Quenched free energy of a disordered hard-core gas on a chain

No two neighbouring sites of an infinite chain may both be occupied. A step adds a site, with weight u if occupied or v if empty. Steps are independently of type A with (u, v) = (2, 4) or B with (u, v) = (3, 2), equally likely. Bound γ = lim ⟨ln Z⟩/N = −βf per step.

Bounds are rounded outwards (lower ones down, upper ones up), and the gaps between them come from the printed numbers.

The state is the last site, empty or occupied. From the old state (row) to the new (column), the transfer matrices are A = [4 2; 4 0] and B = [2 3; 2 0].

By Jensen, averaging Z itself bounds γ from above: (1/2)A + (1/2)B = [6 5; 6 0]/2 has the characteristic polynomial 2λ² − 6λ − 15 and top eigenvalue (3 + √39)/2 ≈ 4.6225, so γ ≤ 1.5310. Multiplying each type's matrix by some c > 0 only adds ⟨ln c⟩ to γ, but can improve this annealed bound (Morita). Annealing shifts the types' frequencies to 0.597 and 0.403, and c = (2, 3) counters that. It gives [14 13; 14 0]/2, with eigenvalue (7 + √231)/2 ≈ 11.0993, and subtracting (1/2) ln 2 + (1/2) ln 3 leaves γ ≤ 1.5111. Such weights on runs of 2, 3 and 4 steps give 1.510804, 1.5107780 and 1.5107745. From below, ln Z is convex in the entries' logarithms, so each entry may be replaced by its geometric mean: [2.8284 2.4495; 2.8284 0] has eigenvalue 4.4022, and γ ≥ 1.4821.

End the product of matrices with the column e = (3, 2), which doesn't change γ. A step M after the k steps W multiplies Z by a weighted mean of the ratios of WMe's components to We's, whatever came earlier. So the mean logarithms of the least and greatest ratio bound γ.
k = 0: Ae = (16, 12): 16/3 to 6; Be = (12, 6): 3 to 4. So (1/2) ln(16/3) + (1/2) ln 3 ≤ γ ≤ (1/2) ln 6 + (1/2) ln 4, or 1.386 ≤ γ ≤ 1.590.
k = 1: AAe = (88, 64): 16/3 to 11/2; ABe = (60, 48): 15/4 to 4; BAe = (68, 32): 16/3 to 17/3; BBe = (42, 24): 7/2 to 4. So (1/2) ln(16/3) + (1/4) ln(15/4) + (1/4) ln(7/2) ≤ γ ≤ (1/4) ln(11/2) + (1/2) ln 4 + (1/4) ln(17/3), or 1.480 ≤ γ ≤ 1.553.
k = 2: AAAe = (480, 352): 60/11 to 11/2; AABe = (336, 240): 15/4 to 42/11; ABAe = (336, 272): 28/5 to 17/3; ABBe = (216, 168): 7/2 to 18/5; BAAe = (368, 176): 92/17 to 11/2; BABe = (264, 120): 15/4 to 66/17; BBAe = (232, 136): 116/21 to 17/3; BBBe = (156, 84): 7/2 to 26/7. So 1.495 ≤ γ ≤ 1.522.
k = 3: AAAAe = (2624, 1920): 60/11 to 82/15; AAABe = (1824, 1344): 19/5 to 42/11; AABAe = (1888, 1344): 28/5 to 118/21; AABBe = (1200, 864): 25/7 to 18/5; ABAAe = (1824, 1472): 92/17 to 38/7; ABABe = (1296, 1056): 27/7 to 66/17; ABBAe = (1200, 928): 116/21 to 50/9; ABBBe = (792, 624): 11/3 to 26/7; BAAAe = (2016, 960): 60/11 to 126/23; BAABe = (1392, 672): 87/23 to 42/11; BABAe = (1488, 672): 28/5 to 62/11; BABBe = (936, 432): 39/11 to 18/5; BBAAe = (1264, 736): 92/17 to 158/29; BBABe = (888, 528): 111/29 to 66/17; BBBAe = (872, 464): 116/21 to 218/39; BBBBe = (564, 312): 47/13 to 26/7. So 1.5071 ≤ γ ≤ 1.5161.

Gaps are relative to the plain annealed bound's excess over the last row's midpoint, 0.0202.
k | sequences | γ ≥ | γ ≤ | gap | time
3 | 16 | 1.5071 | 1.5161 | 45% | <0.01 s
4 | 32 | 1.5089 | 1.5121 | 16% | <0.01 s
5 | 64 | 1.5103 | 1.5115 | 5.9% | <0.01 s
6 | 128 | 1.51054 | 1.51093 | 1.9% | <0.01 s
7 | 256 | 1.51071 | 1.51086 | 0.74% | <0.01 s
8 | 512 | 1.510746 | 1.510794 | 0.24% | <0.01 s
10 | 2,048 | 1.5107705 | 1.5107764 | 0.029% | 0.01 s
12 | 8,192 | 1.51077355 | 1.51077426 | 0.0035% | 0.05 s

The periodic chain AB = [12 12; 8 12] grows at 1.5409 per step, above γ. Long pure stretches, with eigenvalues 2 + 2√3 and 1 + √7, give 1.4959, below γ.